Three different atoms in a one-dimensional trap

Atoms A, B and C of masses 6, 3 and 1 move on a continuous line, each in a harmonic trap with ħ = ω = 1. Pairs repel by gδ(x − x′), with g(AB) = 5, g(AC) = 1 and g(BC) = 1. E is the lowest level of even parity of the internal motion, without the centre of mass's ½.

Bounds are rounded outwards (lower ones down, upper ones up). Gaps come from the printed numbers.

In mass-scaled coordinates this is a plane oscillator, where a pair of reduced mass μ makes a δ line of strength γ = g√μ: 5√2 = 7.0711 for AB, 1√(6/7) = 0.92582 for AC and 1√(3/4) = 0.86603 for BC. Each ordering fills a wedge of angle φ, with cos²φ = 2 × (6/7)/6² = 1/21 (77.40°) for BAC, cos²φ = 2 × (3/4)/3² = 1/6 (65.91°) for ABC and cos²φ = (6/7) × (3/4)/1² = 9/14 (36.70°) for ACB. Free levels are 1, 3, 3, 3, 5, 5, 5, 5, …, and hard cores on all three pairs give 1 + 180°/77.40° in BAC, so 1 ≤ E ≤ 3.326.

In the free state with (0, 0) quanta along and across AB, √π V = 7.0711 + 0.92582 + 0.86603 ≈ 8.863, so first order estimates 1 + 8.863/√π = 6.000, beyond even the hard-core value.

Weinstein weakens each line by letting it act on only n Hermite modes. With G their free resolvent, each negative eigenvalue of 1/γ + G(ε) is a level lifted above ε. Take ε = 2.21 and the mode exp(−x²/2), which leaves 1.71 for the motion across. On one line G = Γ(−0.605)/2Γ(−0.105) = 0.18177. Between lines √π G = Σⱼ C(2j, j) 4⁻ʲ cos²ʲφ/(2j + 1 − ε):
AB and AC: −1/1.21 + (1/42)/0.79 + (1/1176)/2.79 + 3.37×10⁻⁵/4.79 + 1.41×10⁻⁶/6.79 + …, so the whole series gives G = −0.44909
AB and BC: −1/1.21 + (1/12)/0.79 + (1/96)/2.79 + (5/3456)/4.79 + 0.000211/6.79 + …, so G = −0.40446
AC and BC: −1/1.21 + (9/28)/0.79 + (243/1568)/2.79 + 0.0830/4.79 + 0.0467/6.79 + …, so G = −0.18825.
On AB, AC and BC, 1/γ + G = [[0.14142 + 0.18177, −0.44909, −0.40446], [−0.44909, 1.08012 + 0.18177, −0.18825], [−0.40446, −0.18825, 1.15470 + 0.18177]], with eigenvalues −0.0050, 1.43 and 1.49. Of one free level under 2.21, none can stay, so E ≥ 2.21. At 2.26, [[0.368, −0.429, −0.382], [−0.429, 1.307, −0.154], [−0.382, −0.154, 1.381]] lifts zero of one, too few.

Rayleigh–Ritz with polynomials in each wedge's polar coordinates gives upper bounds. Gaps are relative to the shift from 1, about 1.51.
n | trial functions | lower | upper | gap | time
1 | 7 | 2.21 | 2.58 | 25% | 0.14 s
2 | 19 | 2.484 | 2.516 | 2.1% | 0.15 s
4 | 61 | 2.5091 | 2.5145 | 0.36% | 0.20 s
8 | 127 | 2.5130 | 2.5145 | 0.099% | 0.31 s
16 | 271 | 2.51402 | 2.51441 | 0.026% | 0.58 s
32 | 433 | 2.51428 | 2.51441 | 0.0086% | 1.4 s
So 2.51428 ≤ E ≤ 2.51441. Eight modes give 1.645 without AB (whose trial ⟨V⟩ is 0.136), 2.136 without AC (whose trial ⟨V⟩ is 0.251) and 2.199 without BC (whose trial ⟨V⟩ is 0.189).

The same methods enclose the other low levels of this symmetry.
level | free | bounds (lower at n = 8) | all cores hard
second | 3 | [3.198324, 3.198341] | 1 + 180°/65.91° ≈ 3.731 in ABC
third | 3 | [4.10027, 4.10042] | 3 + 180°/77.40° ≈ 5.326 in BAC
fourth | 3 | [4.4081, 4.4119] | 1 + 360°/77.40° ≈ 5.651 in BAC
fifth | 5 | [5.168206, 5.168234] | 3 + 180°/65.91° ≈ 5.731 in ABC
sixth | 5 | [5.312073, 5.312082] | 1 + 180°/36.70° ≈ 5.905 in ACB

Scaling all couplings:
g(AB), g(AC), g(BC) | lower at n = 16 | upper
0.5, 0.1, 0.1 | 1.401611 | 1.401628
2.5, 0.5, 0.5 | 2.12243 | 2.12270
10, 2, 2 | 2.88511 | 2.88544
50, 10, 10 | 3.243838 | 3.243911